Quantum bond vibrations in a C₂₅H₁₅⁻ skeleton with six six-membered rings

In a Su–Schrieffer–Heeger model without Coulomb terms, 26 π electrons in all, each of spin ½, move on 25 carbon atoms, bonded along 1–2–3–4–5–6–7–8–9–10–11–12–13–14–1, 3–12, 5–10, 8–25–24–23–22–9, 11–17–18–19–20–21–16–17, 13–15–16. The one-electron matrix h has −t on each of the 30 bonds, and each t is the coordinate of its own untruncated oscillator, with the potential (t − 1)²/κ and the quantum ω. In units of an unstrained bond's hopping, κ = 1 and ω = 0.1. Enclose the ground energy E, counted from the free oscillators' zero-point energy.

Bounds are rounded outwards (lower ones down, upper ones up), and both terms of a bond's energy are rounded so as to lower it. The tables' gaps come from the printed numbers.

At t = 1, det(x + h) = x(x − 1)²(x + 1)²(x²⁰ − 28x¹⁸ + 333x¹⁶ − 2207x¹⁴ + 8986x¹² − 23347x¹⁰ + 38877x⁸ − 40472x⁶ + 24749x⁴ − 7822x² + 954). The occupied Hückel levels are −2.603, −2.288, −2.075, −1.814, −1.552, −1.472, −1.233, −1.210, −1.000, −1.000, −0.723, −0.560, 0, which before rounding give −35.057. A Lewis structure that doubles 1–14, 3–12, 4–5, 6–7, 8–25, 9–22, 10–11, 13–15, 16–21, 17–18, 19–20, 23–24, at t = 2, gives E ≤ −12·3 = −36.

At any geometry the electrons' energy is at least −tr|X| + μ, with X = h − μ, and tr|X| ≤ tr(A + XA⁻¹X)/2 for every matrix A > 0. That is quadratic in the t's, so H lies above a set of softened harmonic oscillators. For μ = 0 and a diagonal A, each atom adds −A/2. A bond gains −ct², with c the mean of 1/A on its two atoms, and its ground energy is −c/(1 − κc) + (ω/2)(√(1 − κc) − 1).
A = 2.6, as in McClelland's bound, gives E ≥ −25·1.3 − 30(0.625 + 0.0108) = −51.574. Better, take A = 2.4 on the 15 atoms with two bonds and 2.8 on the ten atoms with three bonds:
nine bonds of type 2–2: c = 5/12, 1 − κc = 7/12, energy −0.7143 − 0.0119
twelve bonds of type 2–3: c = 65/168, 1 − κc = 103/168, energy −0.6311 − 0.0109
nine bonds of type 3–3: c = 5/14, 1 − κc = 9/14, energy −0.5556 − 0.01
So E ≥ −(15·2.4 + 10·2.8)/2 − 9·0.7262 − 12·0.642 − 9·0.5656 = −51.3302.

From above, relaxing the bonds to t = 1 + κp, with p the bond order, moves the levels to −4.02, −3.61, −3.30, −2.90, −2.49, −2.38, −1.98, −1.93, −1.59, −1.55, −1.24, −1.01, 0, at an elastic cost of 10.495. From the unrounded levels, that determinant gives E ≤ −45.515, and mixing in states with one phonon and one electron–hole pair gives E ≤ −45.640 (70 ms). The unrounded levels' HOMO–LUMO gap goes from 0.560 to 1.015. The tables give upper minus lower bound relative to the upper bound's gain over Hückel, here 10.583. The choice A = |X|, with μ at the Fermi level, makes the inequality exact at one geometry. At the relaxed one its diagonal is 2.25, 2.05, 2.51, 2.00, 2.49, 2.15, 2.16, 2.46, 2.45, 2.36, 2.40, 2.41, 2.51, 2.05, 1.97, 2.51, 2.42, 2.17, 2.18, 2.22, 2.13, 2.15, 2.21, 2.20, 2.16. The first two rows are worked above, and each later bound is a separate certificate with a full matrix A.
A | E ≥ | gap
a number | −51.574 | 56%
by number of bonds | −51.3302 | 54%
|X| with every t ≈ 1.58 | −46.688 | 9.9%
|X| at the relaxed geometry | −46.109 | 4.4%
optimized (0.1 s) | −46.075 | 4.1%

At the relaxed geometry the comparison potential touches the true one and is convex, so for classical nuclei that geometry is the global minimum (to 10⁻⁶ in energy). The optimized A leaves frequencies of 0.41 to 0.80 times ω. Against the determinant it loses 0.560, 3.9% of that in the potential's minimum and 96.1% in zero-point energy, while the phonon admixture gains 0.125. Uncertified:
bonds | Hückel p | relaxed t | mean t in the lower bound
1–2, 1–14 | 0.67 | 1.67 | 1.66
2–3, 13–14 | 0.55 | 1.54 | 1.54
3–4, 8–25 | 0.58 | 1.58 | 1.57
3–12 | 0.50 | 1.50 | 1.50
4–5 | 0.60 | 1.62 | 1.61
5–6 | 0.50 | 1.43 | 1.44
5–10 | 0.53 | 1.55 | 1.54
6–7 | 0.77 | 1.83 | 1.81
7–8 | 0.51 | 1.44 | 1.45
8–9 | 0.53 | 1.57 | 1.56
9–10 | 0.49 | 1.46 | 1.46
9–22 | 0.58 | 1.57 | 1.56
10–11 | 0.52 | 1.52 | 1.52
11–12 | 0.57 | 1.59 | 1.57
11–17 | 0.47 | 1.46 | 1.45
12–13 | 0.50 | 1.48 | 1.48
13–15 | 0.59 | 1.60 | 1.59
15–16 | 0.57 | 1.58 | 1.57
16–17 | 0.51 | 1.53 | 1.52
16–21 | 0.55 | 1.52 | 1.52
17–18 | 0.59 | 1.58 | 1.57
18–19 | 0.70 | 1.73 | 1.71
19–20 | 0.61 | 1.57 | 1.57
20–21 | 0.72 | 1.75 | 1.74
22–23 | 0.70 | 1.73 | 1.72
23–24 | 0.62 | 1.59 | 1.59
24–25 | 0.70 | 1.72 | 1.71

one change | range of relaxed t | E ≥, relaxed A | E ≥, optimized A | E ≤ | gap
ω = 0.03 | as above | −45.694 | −45.689 | −45.554 | 1.3%
ω = 0.3 | as above | −47.294 | −47.097 | −45.850 | 12%
ω = 0.5 | as above | −48.480 | −48.045 | −46.025 | 18%
ω = 1 | as above | −51.445 | −50.230 | −46.372 | 34%
κ = 0.1 | 1.05 to 1.08 | −36.173 | −36.172 | −36.118 | 5.1%
κ = 0.2 | 1.09 to 1.16 | −37.285 | −37.282 | −37.178 | 4.9%
κ = 0.3 | 1.14 to 1.24 | −38.393 | −38.389 | −38.238 | 4.7%
κ = 1.2 | 1.50 to 2.01 | −48.317 | −48.264 | −47.755 | 4.0%
κ = 1.5 | 1.60 to 2.28 | unstable | −51.552 | −50.930 | 3.9%